Density-matrix bounds for TeH⁻ as its bond stretches, (6e, 6o)

The bond length is set to r = 1.4, 1.68, 2, 2.4, 2.9, 3.4 and 4.2 Å. At each point H is the Coulomb Hamiltonian of 6 electrons in the 6 natural orbitals of a ¹A₁ CASSCF/def2-SVP (core potential on Te) solution, with 10 inner orbitals (5 a₁, 1 a₂, 2 b₁, 2 b₂) kept full. This finite model is defined by its integrals in double precision, and its lower bounds say nothing about the continuum.

Orbitals at 1.68 Å (C2v labels; main atomic weights; outer means beyond the valence shells):
1 (b₁), 2 (b₂): Te 5pπ
3 (a₁): σ; Te 5p 51%, H 1s 47%
4 (a₁): σ*; Te 5p 47%, H 1s 43%
5 (a₁), 6 (a₂): outer Te dδ

E(r) is H's lowest singlet eigenvalue, in millihartree (mEh) from −267.599 hartree. The correlation energy will mean its depth below the restricted Hartree–Fock solution of H that is reached from Φ, the closed-shell determinant of these orbitals with most weight in that state. How do the lower bounds hold up along this path, and do MP2 or coupled cluster fall below them?

Energy bounds are rounded outwards (lower ones down, upper ones up), and MP2, CCSD and CCSD(T) energies towards E. The bounds' gaps, and the percentages that follow, come from the printed numbers.

⟨H⟩ is linear in the one- and two-electron density matrices (the moments), so its minimum under conditions that every state obeys is a lower bound, here certified in interval arithmetic. The minimizing moments are called the optimum. With annihilators a, occupations n = a†a and their total N, ⟨B†B⟩ ≥ 0 for any linear combination B of monomials aa (D), a†a† (Q) or a†a (G). For aaa (T1) or a†aa (T2), the three-electron terms cancel in ⟨B†B + BB†⟩ ≥ 0. The moments are spin-invariant, and obey the sum rules ⟨X(N − 6)⟩ = ⟨XS_z⟩ = 0 for X = 1 or a†a.

Full CI gives the trial state Ψ (¹A₁), which is numerically exact, so the gaps below are the lower bounds' own slack.
r | natural occupations | weight of Φ | correlation energy | E ≤
1.4 Å | 1.98 1.98 1.98 0.03 0.02 0.02 | 0.97 | 35.5 | −2.213
1.68 Å | 1.98 1.98 1.96 0.04 0.01 0.01 | 0.97 | 38.9 | −38.404
2 Å | 1.98 1.98 1.93 0.08 0.01 0.01 | 0.95 | 45.9 | −23.368
2.4 Å | 1.98 1.98 1.84 0.16 0.01 0.01 | 0.91 | 59.1 | 8.422
2.9 Å | 1.99 1.99 1.68 0.33 0.01 0.01 | 0.82 | 81.7 | 37.662
3.4 Å | 1.99 1.99 1.46 0.54 0.01 0.01 | 0.72 | 109 | 52.395
4.2 Å | 1.99 1.99 1.19 0.81 0.01 0.01 | 0.59 | 147 | 59.594

Lower bounds, with each gap as a share of the correlation energy:
r | DQ | DQG | DQG+T1 | DQG+T1+T2
1.4 Å | −85.0 (233%) | −6.53 (12%) | −2.678 (1.3%) | −2.253 (0.11%)
1.68 Å | −120.4 (211%) | −41.33 (7.5%) | −38.782 (0.97%) | −38.446 (0.11%)
2 Å | −103.9 (175%) | −24.969 (3.5%) | −23.628 (0.57%) | −23.413 (0.098%)
2.4 Å | −67.3 (128%) | 7.431 (1.7%) | 8.131 (0.49%) | 8.379 (0.073%)
2.9 Å | −34.7 (89%) | 36.474 (1.5%) | 37.270 (0.48%) | 37.634 (0.034%)
3.4 Å | −20.0 (66%) | 50.930 (1.3%) | 51.876 (0.48%) | 52.375 (0.018%)
4.2 Å | −14.6 (50%) | 58.022 (1.1%) | 59.026 (0.39%) | 59.580 (0.0095%)
mean seconds | 0.02 | 0.03 | 0.06 | 0.2

Next is the DQG optimum, uncertified. An eigenvalue is the least value of a condition's mean square over B with coefficients of norm 1 (– if above −10⁻⁵).
r | DQG gap | largest difference from Ψ's occupations | T1 eigenvalue | T2 eigenvalue | gap closed by T1
1.4 Å | 4.317 | 0.0039 | −0.0034 | −0.0067 | 89%
1.68 Å | 2.926 | 0.0029 | −0.0031 | −0.0067 | 87%
2 Å | 1.601 | 0.0015 | −0.0023 | −0.0041 | 84%
2.4 Å | 0.991 | 0.0020 | −0.0014 | −0.0026 | 71%
2.9 Å | 1.188 | 0.013 | −0.0030 | −0.0050 | 67%
3.4 Å | 1.465 | 0.016 | −0.0047 | −0.0078 | 65%
4.2 Å | 1.572 | 0.023 | −0.0051 | −0.0085 | 64%

At 1.4 Å, where the DQG gap is largest in mEh, Ψ has the leading weights |222000⟩ 0.972, |220200⟩ 0.0095, |112011⟩ 0.0052 (digits are occupations of that point's natural orbitals, in order). The DQG optimum violates T1, for example on orbitals 1 [Te 5pπ], 3 [σ], 4 [σ*] and 5 [outer Te dδ]. Take B₁ = a₅↑a₃↓a₁↑ and B₂ = a₄↑a₃↓a₁↑ (braces are anticommutators).
rounded mean of | Ψ | DQG
{B₁†, B₁} = n₁↑n₃↓n₅↑ + (1−n₁↑)(1−n₃↓)(1−n₅↑) = 1 − n₁↑ − n₃↓ − n₅↑ + n₁↑n₃↓ + n₁↑n₅↑ + n₃↓n₅↑ | 0.0029 | 0.0031
{B₂†, B₂} = n₁↑n₃↓n₄↑ + (1−n₁↑)(1−n₃↓)(1−n₄↑) | 0.0017 | −0.0007
{B₁†, B₂} = [n₁↑n₃↓ − (1−n₁↑)(1−n₃↓)]a†₅↑a₄↑ = −(1 − n₁↑ − n₃↓)a†₅↑a₄↑ | 0.0021 | 0.0032
The last column's −0.0007 for B₂ is already impossible, and the cross term makes it worse. For B = B₁ − B₂, ⟨B†B + BB†⟩ = 0.0031 − 0.0007 − 2×0.0032 = −0.0040, against 0.0004 in Ψ. Alone, this 2×2 block gives E ≥ −5.98, closing 13% of the gap.

That optimum also violates T2, for example on orbitals 1, 2 [Te 5pπ], 3 [σ], 4 [σ*] and 6 [outer Te dδ]. Take B₁ = a†₁↓a₃↑a₂↓ and B₂ = a†₆↓a₄↓a₃↑.
rounded mean of | Ψ | DQG
{B₁†, B₁} = (1−n₁↓)n₂↓n₃↑ + n₁↓(1−n₂↓)(1−n₃↑) = n₁↓ − n₁↓n₂↓ − n₁↓n₃↑ + n₂↓n₃↑ | 0.0075 | 0.0055
{B₂†, B₂} = n₃↑n₄↓(1−n₆↓) + (1−n₃↑)(1−n₄↓)n₆↓ | 0.0035 | 0.0000
{B₁†, B₂} = −[n₃↑ + (1−n₃↑)]a†₂↓a†₆↓a₄↓a₁↓ = −a†₂↓a†₆↓a₄↓a₁↓ | −0.0021 | −0.0032
In the last column B₂ has a mean square of about zero, which by Cauchy–Schwarz leaves no room for such a cross term. For B = B₁ + 2B₂, ⟨B†B + BB†⟩ = 0.0055 + 4×0.0000 − 4×0.0032 = −0.0073, against 0.0131 in Ψ. Alone, this 2×2 block gives E ≥ −6.40, closing 3.0% of the gap.

At 1.68 Å, Ψ has the leading weights |222000⟩ 0.966, |220200⟩ 0.018, |112011⟩ 0.0054. The DQG optimum violates T1, for example on orbitals 1 [Te 5pπ], 3 [σ] and 4 [σ*]. For B = a₄↑a₃↑a₁↓, {B†, B} = n₁↓n₃↑n₄↑ + (1−n₁↓)(1−n₃↑)(1−n₄↑) = 1 − n₁↓ − n₃↑ − n₄↑ + n₁↓n₃↑ + n₁↓n₄↑ + n₃↑n₄↑ has the mean 0.0011 in Ψ, but −0.0015 in that optimum. Alone, this inequality gives E ≥ −41.17, closing 5.5% of the gap.

That optimum also violates T2, for example on orbitals 1, 2 [Te 5pπ], 3 [σ], 4 [σ*] and 6 [outer Te dδ]. Take B₁ = a†₁↓a₃↑a₂↓ and B₂ = a†₆↓a₄↓a₃↑.
rounded mean of | Ψ | DQG
{B₁†, B₁} = (1−n₁↓)n₂↓n₃↑ + n₁↓(1−n₂↓)(1−n₃↑) = n₁↓ − n₁↓n₂↓ − n₁↓n₃↑ + n₂↓n₃↑ | 0.0065 | 0.0044
{B₂†, B₂} = n₃↑n₄↓(1−n₆↓) + (1−n₃↑)(1−n₄↓)n₆↓ | 0.0022 | −0.0003
{B₁†, B₂} = −[n₃↑ + (1−n₃↑)]a†₂↓a†₆↓a₄↓a₁↓ = −a†₂↓a†₆↓a₄↓a₁↓ | −0.0016 | −0.0029
The last column's −0.0003 for B₂ is already impossible, and the cross term makes it worse. For B = B₁ + 2B₂, ⟨B†B + BB†⟩ = 0.0044 − 4×0.0003 − 4×0.0029 = −0.0084, against 0.0089 in Ψ. Alone, this 2×2 block gives E ≥ −41.24, closing 3.1% of the gap.

At 4.2 Å, Ψ has the leading weights |222000⟩ 0.587, |220200⟩ 0.399, |112011⟩ 0.0035. The DQG optimum violates T2, for example on orbitals 3 [σ] and 4 [σ*]. Take B₁ = a†₄↓a₄↑a₃↑ and B₂ = a†₃↓a₄↑a₃↑.
rounded mean of | Ψ | DQG
{B₁†, B₁} = n₃↑n₄↑(1−n₄↓) + (1−n₃↑)(1−n₄↑)n₄↓ = n₄↓ + n₃↑n₄↑ − n₃↑n₄↓ − n₄↑n₄↓ | 0.000 | 0.007
{B₂†, B₂} = n₃↑(1−n₃↓)n₄↑ + (1−n₃↑)n₃↓(1−n₄↑) | 0.000 | 0.006
{B₁†, B₂} = −[n₃↑n₄↑ − (1−n₃↑)(1−n₄↑)]a†₃↓a₄↓ = (1 − n₃↑ − n₄↑)a†₃↓a₄↓ | 0.000 | 0.013
In the last column the cross term's size exceeds the Cauchy–Schwarz limit √(0.007×0.006) = 0.006. For B = B₁ − B₂, ⟨B†B + BB†⟩ = 0.007 + 0.006 − 2×0.013 = −0.013, against 0.000 in Ψ. Alone, this 2×2 block, the better of two tried, gives E ≥ 58.530, closing 32% of the gap.

MP2, CCSD (iterated from the CISD amplitudes) and CCSD(T) are floating-point values for the same H, on the restricted Hartree–Fock solution that Φ relaxes to.
r | HOMO–LUMO gap (hartree) | MP2 | CCSD | CCSD(T)
1.4 Å | 0.65 | 6.4 | −2.182 | −2.189
1.68 Å | 0.57 | −27.8 | −38.373 | −38.381
2 Å | 0.46 | −8.6 | −23.347 | −23.349
2.4 Å | 0.37 | 30.7 | 8.438 | 8.438
2.9 Å | 0.30 | 72.3 | 37.673 | 37.678
3.4 Å | 0.24 | 100.0 | 52.398 | 52.418
4.2 Å | 0.16 | 115.7 | 59.596 | 59.650
All the values shown lie above the upper bounds, and so above E.

One point's lower bound and another's upper bound enclose E(4.2 Å) − E(1.68 Å), which the trial energies put at 97.998.
conditions | at least | at most | width over that
DQG | 58.022 − (−38.404) = 96.426 | 59.594 − (−41.33) = 100.924 | 4.6%
DQG+T1 | 59.026 − (−38.404) = 97.43 | 59.594 − (−38.782) = 98.376 | 0.97%
DQG+T1+T2 | 59.580 − (−38.404) = 97.984 | 59.594 − (−38.446) = 98.04 | 0.057%
DQG proves that 1.68 Å is the lowest of these points in this orbital space, whereas DQ cannot rule out 1.4 Å, 2 Å or 2.4 Å.